Frustrating spins 1/2 on a 13-site fragment of the face-centred cubic lattice

All 13 sites have spin s = 1/2. H = Σ J Sᵢ·Sⱼ over 20 bonds:
J = 1 on 1–3, 1–6, 1–7, 1–10, 2–12, 4–7, 4–8, 5–9, 5–12, 6–9, 8–13, 11–13
J = x on 2–5, 2–6, 3–6, 3–7, 6–10, 7–10, 7–11, 8–11
As x rises from 0, bound the first point x* at which the ground state's total spin changes.

Bounds are rounded outwards (lower ones down, upper ones up), and the intercepts and slopes of the states' lines are rounded up. Percentages come from the printed bounds.

Write H = A + xB. For x ≤ 0, Lieb–Mattis applies to the sublattices {1,4,9,12,13} and {2,3,5,6,7,8,10,11}, of spins 5×1/2 = 5/2 and 8×1/2 = 4, so S = 3/2. Let E be the lowest energy with S = 3/2, and F that of the other 6 sectors. Certified diagonalization (0.2 s) gives, at x = 0:
S | multiplets | energy ≥ | slope ⟨B⟩ ≤
1/2 | 429 | −5.023 | 1.145
3/2 | 572 | −5.195 | 1.484
5/2 | 429 | −4.218 | 1.567
7/2 | 208 | −3.147 | 1.707
9/2 | 65 | −1.385 | 1.787
The 2 sectors left out have energy ≥ 0.407.

Split B into solvable pieces, with S(…) summing spins:
  S(3,10)·S(6,7) ≥ −1×(1 + 1) = −2
  S₂·S(5,6) ≥ −(1/2)×(1 + 1) = −1; likewise S₁₁·S(7,8)
So B ≥ −2 − 2×1 = −4. By Weyl, F ≥ −5.023 − 4x while E's state at x = 0 gives E ≤ −5.194 + 1.484x, so x* ≥ 0.171/5.484 ≥ 0.0311.

E and F are concave, so they lie above their chords and below their states' lines ⟨A⟩ + x⟨B⟩. The spin holds while one of E's lines is under F's chords, and has changed once one of F's lines is under E's chords. A coarse scan first finds the spin changed at x = 0.5, so start there.
x = 0.5: E ≥ −4.596 with line −4.971 + 0.752x, and F ≥ −4.902 (S = 1/2) with line −4.52 − 0.761x.
  −5.194 + 1.484x minus F's chord is −0.171 at 0 and 0.45 at 0.5, so x* ≥ 0.5×0.171/0.621 ≥ 0.13.
  −4.52 − 0.761x minus E's chord is 0.675 at 0 and −0.3045 at 0.5, so x* ≤ 0.5×0.675/0.9795 ≤ 0.35.
x = 0.2: E ≥ −4.915 with line −5.174 + 1.299x, and F ≥ −4.825 (S = 1/2) with line −4.877 + 0.267x.
  [0, 0.2] is safe: at worst, at 0.2, −4.914 < −4.825.
  −5.174 + 1.299x minus F's chord is −0.0892 at 0.2 and 0.3775 at 0.5, so x* ≥ 0.2 + 0.3×0.0892/0.4667 ≥ 0.257.
  −4.877 + 0.267x minus E's chord is 0.0914 at 0.2 and −0.1475 at 0.5, so x* ≤ 0.2 + 0.3×0.0914/0.2389 ≤ 0.315.
x = 0.35: E ≥ −4.736 with line −5.113 + 1.08x, and F ≥ −4.824 (S = 1/2) with line −4.73 − 0.267x.
  −5.174 + 1.299x minus F's chord is −0.0892 at 0.2 and 0.10465 at 0.35, so x* ≥ 0.2 + 0.15×0.0892/0.19385 ≥ 0.269.
  −4.73 − 0.267x minus E's chord is 0.1316 at 0.2 and −0.08745 at 0.35, so x* ≤ 0.2 + 0.15×0.1316/0.21905 ≤ 0.291.
x = 0.28: E ≥ −4.8148 with line −5.1486 + 1.1926x, and F ≥ −4.8139 (S = 1/2) with line −4.81 − 0.0133x.
  [0.2, 0.28] is safe: at worst, at 0.28, −4.8146 < −4.8139.
  −5.1486 + 1.1926x minus F's chord is −0.000772 at 0.28 and 0.09281 at 0.35, so x* ≥ 0.28 + 0.07×0.000772/0.093582 ≥ 0.2805.
  −4.81 − 0.0133x minus E's chord is 0.001076 at 0.28 and −0.078655 at 0.35, so x* ≤ 0.28 + 0.07×0.001076/0.079731 ≤ 0.2810.

So 0.2805 ≤ x* ≤ 0.2810. The width is 0.18% of the lower end, and Weyl's bound reached 11% of that end. To first order in x, S = 1/2 would cross at (−5.023 + 5.195)/(1.484 − 1.145) ≈ 0.507. Classical spins start to cant near 0.191. Further diagonalization finds a ground state with S = 1/2 at x = 0.282, 0.5, 1, 1.5, 2 and 3; S = 3/2 at x = 5 and 10.